Nine spin-polarized electrons on Haldane's sphere at 2l = 16 with V₃ repulsion

N = 9 spin-polarized electrons share the 17 orbitals of one Landau level on a sphere, a finite shell with l = 8. That is the value 2l = (7/3) N − 5 of Jain's ν = 3/7 state. With n_m the number of pairs of angular momentum 2l − m (m odd), and Haldane's pseudopotentials V_m as coefficients,
H = n₃.
Bound the ground-state energy E.

Bounds are rounded outwards (lower ones down, upper ones up), and the certificate's constant down. Gaps come from the printed numbers.

The 8 numbers n_m ≥ 0 sum to 36. Spread evenly over the pair states they give 7.147, the mean energy of all 24,310 states. The occupations 11000000111111100 of the L_z orbitals give E ≤ 5.471. An unrestricted determinant (80 ms) gives E ≤ 5.149. The best vector in 910 occupation states (30 ms) gives E ≤ 4.212. Gaps to the best upper bound are given as shares of the 2.935 gained below that mean.

Minimizing ⟨H⟩ over mean n_m, under conditions that every state obeys, bounds E from below. The rank-k density multipole has the square G_k = 9 + 2 Σ R_k(m) n_m ≥ 0, where the 6j symbol in R_k(m) = 17(−1)^m{8 8 16−m; 8 8 k} makes it a polynomial in x = (16 − m)(17 − m)/144 − 1: R₁ = x, R₂ = (144 x² + x − 48)/95. The eight holes form h_m = n_m − (1/17) w_m ≥ 0 pairs in a channel of w_m states, so n₁ ≥ 31/17, n₃ ≥ 27/17, n₅ ≥ 23/17 and so on.
The G_k with k ≤ 10 leave the bound at the trivial 0.
Each row gives the bound, and the multipole that its minimum violates most, both from unrounded n_m.
conditions | E ≥ | gap | worst multipole | time
G_k, k ≤ 10 | 0.000 | 144% | all ≥ 0 | <1 ms
all G_k, holes | 1.588 | 89% | all ≥ 0 | 2 ms

A rounded certificate for the full linear program subtracts
h₃
from H, leaving the constant 1.58823 and pair energies ≥ 0.00000. So E ≥ 0 + 1.58823 ≥ 1.588. The best trial state's excess of 2.624 over that sits, by unrounded values, in h₃ (100%).

For cubic O, O†O + OO† has no three-body part, so it constrains the n_m too. Its positivity for O = a†a†a† (T1: 19 blocks up to 3×3, 20 ms) gives 3.046 (gap 40%). Adding O = a†a†a (T2: 23 blocks up to 8×8, 50 ms) gives 3.406 (gap 27%). In all, 3.406 ≤ E ≤ 4.212, with the lower bound from the run with T2, whose own certificate isn't printed.

The mean n_m at each optimum, and the structure factor from all the unrounded n_m (uncertified):
m | x | spread evenly | linear program | + T1, T2 | best trial
1 | 0.67 | 8.21 | 9.27 | 7.26 | 7.45
3 | 0.26 | 7.15 | 1.59 | 3.41 | 4.21
5 | −0.08 | 6.09 | 6.64 | 9.75 | 8.91
7 | −0.38 | 5.03 | 8.84 | 5.14 | 4.73
9 | −0.61 | 3.97 | 2.96 | 6.03 | 5.63
11 | −0.79 | 2.91 | 6.00 | 2.87 | 3.08
13 | −0.92 | 1.85 | 0.41 | 0.99 | 1.20
15 | −0.99 | 0.79 | 0.30 | 0.56 | 0.80
G_k/9 for k = 1, …, 12, linear program: 0, 0.66, 1.45, 0, 0, 0, 0.94, 0.85, 0.47, 1.35, 0.54, 0.
+ T1, T2: 0.02, 0.21, 1.28, 0.53, 0.31, 0.24, 0.51, 1.20, 0.89, 0.37, 0.30, 0.46.
Best trial: 0.06, 0.37, 1.03, 0.54, 0.37, 0.30, 0.47, 1.09, 0.78, 0.40, 0.33, 0.48.

With the same H and other fluxes:
2l | E ≥ | E ≤
14 | 4.947 | 5.749
15 | 4.142 | 4.881
16 | 3.406 | 4.212
17 | 2.757 | 3.531
The cusp E(15) + E(17) − 2E(16) lies between −1.525 and 1.600, which leaves its sign open.